Consistent marginals for a spin-½ chain with XYY, YYX, X and Z terms

Each site n ∈ ℤ has a spin ½, with Pauli matrices Xₙ, Yₙ, Zₙ, and

H = Σₙ [XₙYₙ₊₁Yₙ₊₂ + YₙYₙ₊₁Xₙ₊₂ + Xₙ + 0.5 Zₙ].

Bound the ground-state energy per site, e, by requiring a cluster's density matrix to look translation invariant.

Gaps and percentages come from the printed, rounded numbers, unless stated otherwise.

On sites 1, 2, 3, sharing each term equally among its copies gives

K = X₁Y₂Y₃ + Y₁Y₂X₃ + (1/3) (X₁ + X₂ + X₃) + (1/6) (Z₁ + Z₂ + Z₃),

whose translates add up to H. The lowest of the 8 levels of K is −2.2407. So e ≥ −2.2407 (bounds are verified and rounded outwards). Averaged over translations, the true state has the same reduced density matrix (marginal) on sites 1, 2 and on 2, 3, and minimizing ⟨K⟩ under that condition raises the bound to −2.1678. To see what matters, each row below requires one more operator to have the same mean on all its copies in the cluster. Each was picked for its gain and simplicity, from up to 13 tried at that step.

operator | copies' means in the previous optimal density matrix | e ≥ | part of the full gain so far | lost if only this row is dropped (from unrounded values)
ZₙXₙ₊₁ | 0.93, 0.33 | −2.1858 | 75% | 6%
Xₙ | −0.45, −0.31, −0.42 | −2.1723 | 94% | 18%
XₙZₙ₊₁ | 0.10, 0.26 | −2.1678 | 100% | 6%

The multipliers of these conditions add terms that cancel between translates. Rounded, they give the certificate

K′ = X₁Y₂Y₃ + Y₁Y₂X₃ + 0.26 X₁ + 0.48 X₂ + 0.26 X₃ + 0.16 Z₁ + 0.18 Z₂ + 0.16 Z₃ + 0.06 Z₁X₂ − 0.06 Z₂X₃ − 0.06 X₁Z₂ + 0.06 X₂Z₃.

The lowest of the 8 levels of K′ is −2.16864. So e ≥ −2.1687. The last row's −2.1678 uses the multipliers before rounding, in a separate certificate.

On sites 1…4, equal shares give −1.966, and equal marginals on 1, 2, 3 and on 2, 3, 4 give −1.758.

operator | copies' means in the previous optimal density matrix | e ≥ | part of the full gain so far | lost if only this row is dropped (from unrounded values)
Xₙ | −0.80, −0.37, −0.37, −0.80 | −1.869 | 47% | 76%
Zₙ | −0.56, −0.25, −0.25, −0.56 | −1.803 | 78% | 5%
ZₙXₙ₊₁ | 0.53, 0.53, 0.32 | −1.771 | 94% | 5%
XₙZₙ₊₁ | 0.26, 0.35, 0.44 | −1.761 | 99% | 5%

Rounded, the multipliers of these conditions give

K″ = 0.5 X₁Y₂Y₃ + 0.5 X₂Y₃Y₄ + 0.5 Y₁Y₂X₃ + 0.5 Y₂Y₃X₄ + 0.5 X₂ + 0.5 X₃ + 0.04 Z₁ + 0.21 Z₂ + 0.21 Z₃ + 0.04 Z₄ + 0.06 Z₁X₂ + 0.1 Z₂X₃ − 0.16 Z₃X₄ − 0.16 X₁Z₂ + 0.1 X₂Z₃ + 0.06 X₃Z₄.

The lowest of the 16 levels of K″ is −1.7613. So e ≥ −1.762. The last row's −1.761 uses the multipliers before rounding, and the full −1.758 uses all the conditions, in separate certificates.

Matrix-product states of bond dimension χ give e ≤ −1.6565 (χ = 2), −1.6615 (χ = 4) and −1.6623 (χ = 8 to 32). The best product state found has −1.4586, so the correlation energy is about 0.2037. The table's three lower bounds impose no condition, equal means for the terms of H, and equal marginals. The gap from the third to −1.6623 is given relative to the correlation energy.

cluster | states | no condition | terms of H | marginals | gap | time
1, 2, 3 | 8 | −2.2407 | −2.216 | −2.1678 | 248% | 0.02 s
1…4 | 16 | −1.966 | −1.803 | −1.758 | 47% | 0.03 s
1…5 | 32 | −1.840 | −1.702 | −1.6651 | 1.4% | 0.05 s
1…6 | 64 | −1.785 | −1.681 | −1.6643 | 0.98% | 0.2 s
1…7 | 128 | −1.766 | −1.6719 | −1.6643 | 0.98% | 3 s

Hence −1.6643 ≤ e ≤ −1.6623. The lower bound comes from the marginals on sites 1…6, by a separate certificate that is not printed. On sites 1…7, operators outside H close 79% of the gap left at −1.6719.

uncertified mean | optimum on 3 spins | on 7 | trial state
XₙYₙ₊₁Yₙ₊₂ | −0.917 | −0.412 | −0.408
YₙYₙ₊₁Xₙ₊₂ | −0.917 | −0.412 | −0.408
Xₙ | −0.197 | −0.703 | −0.707
Zₙ | −0.273 | −0.276 | −0.278
ZₙXₙ₊₁ | 0.166 | 0.465 | 0.466
XₙZₙ₊₁ | 0.166 | 0.465 | 0.466

The optimum has entropy under 0.01 bits on sites 1, 2, 3 but 0.92 on 1, 2, a drop that no translation-invariant state can have. On 1…7 the drop is 0.54 bits.

With coefficient g on O = Zₙ, equal marginals within sites 1…6 and freshly optimized trial states with χ ≤ 16 give:

g | e ≥ | e ≤ | product state | gap | ⟨O⟩ at the optimum | in the trial state
0.25 | −1.6140 | −1.6097 | −1.4253 | 2.3% | −0.127 | −0.141
0.5 | −1.6643 | −1.6623 | −1.4586 | 0.98% | −0.276 | −0.278
0.75 | −1.7493 | −1.7476 | −1.5149 | 0.73% | −0.410 | −0.403
1 | −1.8662 | −1.8624 | −1.5951 | 1.4% | −0.521 | −0.512
1.5 | −2.1689 | −2.1628 | −1.8371 | 1.9% | −0.678 | −0.677